An electron in a hard sphere with an electric field

In atomic units and without spin, H = ½p² + 20z in the continuum ball r < 1, with ψ = 0 at its wall. Enclose E, the lowest level with L_z = 2. Levels are counted within that sector.

Bounds are rounded outwards (lower ones and floors down, upper ones up). Gaps come from the printed numbers.

Split off U = 20z, which is at least −20 in the ball. The rest separates, and local energies bound its first levels:
level | orbital | at least | with U = −20
1 | 3d | 16.60 | −3.40
2 | 4f | 24.41 | 4.41
3 | 5g | 33.47 | 13.47
4 | 4d | 41.35 | 21.35
5 | 6h | 43.76 | 23.76
6 | 5f | 54.25 | 34.25

Try f = r²(1 − r)Y(2, 2), where Y(ℓ, m) are normalized spherical harmonics with Condon–Shortley signs.
  zY(2, 2) = r[(√7/7)Y(3, 2)], and ⟨r⟩ = 7/10.
With ⟨½p²⟩ = 18, E ≤ 18, and the variance is 158.7. Temple's bound E ≥ ⟨H⟩ − variance/(ρ − ⟨H⟩) needs a floor ρ under level 2 but above ⟨H⟩, and 4.41 is too low.

To raise it, replace U by sU − 20(1 − s), so that every level rises with s. A floor ρ for one level then stays valid at larger s. There, each negative root of (H − ρ)v = μ(H − ρ)²v in a basis gives a floor ρ + 1/μ for one of the levels below (Lehmann). With 105 polynomials, and each s chosen beforehand from their Ritz values:
s | floor used | new floors, from level 1 | seconds, given the matrices
0.5 | 34.25 for level 6 | 5.82, 14.14, 23.37, 31.04, 33.73 | 0.005
0.6 | 33.73 for level 5 | 7.49, 16.01, 25.32, 32.90 | 0.004
0.95 | 32.90 for level 4 | 12.95, 22.35, 32.06 | 0.004
1 | 32.06 for level 3 | 13.68, 23.23 | 0.004
With ρ = 23.23 as the floor for level 2, the single function f gives E ≥ 18.000 − 158.7/5.23 ≥ −13. Three orthogonal functions, each normalized, do better:
function | row of H | row of H² | coefficient
r²(1 − r)Y(2, 2) | 18.000, 6.514, 5.394 | 482.69, 813.02, 259.57 | 30
r²(1 − r)(r − 7/10)Y(2, 2) | 6.514, 48.190, 1.952 | 813.02, 4012.19, 241.54 | −7
r³(1 − r)Y(3, 2) | 5.394, 1.952, 27.500 | 259.57, 241.54, 1208.35 | −1
That mixture has ⟨H⟩ ≈ 15556.618/950 ≈ 16.375, ⟨H²⟩ ≈ 278565.62/950 ≈ 293.23 and variance 25.1, so 12.7 ≤ E ≤ 16.4.

Lehmann's lower bound is Temple's for the best mixture. Here it and Ritz's upper bound use polynomials in r, x, y and z that vanish at the wall, and Δ ≈ 9.55 is the distance to level 2.
degree | functions | Lehmann from 23.23 | Ritz | gap/Δ | seconds, given the matrices
3 | 1 | −13 | 19 | 3.4 | 0.003
4 | 3 | 12.7 | 14.8 | 0.22 | 0.003
5 | 6 | 13.56 | 13.86 | 0.031 | 0.003
6 | 10 | 13.664 | 13.704 | 0.0042 | 0.003
7 | 15 | 13.6856 | 13.6887 | 3.2e-4 | 0.003
9 | 28 | 13.687369 | 13.687427 | 6.1e-6 | 0.004
11 | 45 | 13.68742355 | 13.68742370 | 1.6e-8 | 0.005
The first floor, 4.41, is below E itself.

The best function has ⟨z⟩ ≈ −0.270 (f has 0), and its largest weights are 0.72406 on Y(2, 2), 0.24639 on Y(3, 2), 0.02798 on Y(4, 2), 0.00152 on Y(5, 2) and 4.7e-5 on Y(6, 2) (uncertified).

Scaling the applied field:
factor | steps in s | level 2's floor before | after | lower | upper
0.1 | 1 | 22.41 | 24.40 | 16.5767 | 16.5768
0.3 | 1 | 18.41 | 24.31 | 16.3236 | 16.3237
0.7 | 2 | 10.41 | 23.86 | 15.1157 | 15.1158
1 | 4 | 4.41 | 23.23 | 13.6874 | 13.6875
1.3 | 4 | −1.59 | 22.34 | 11.9014 | 11.9015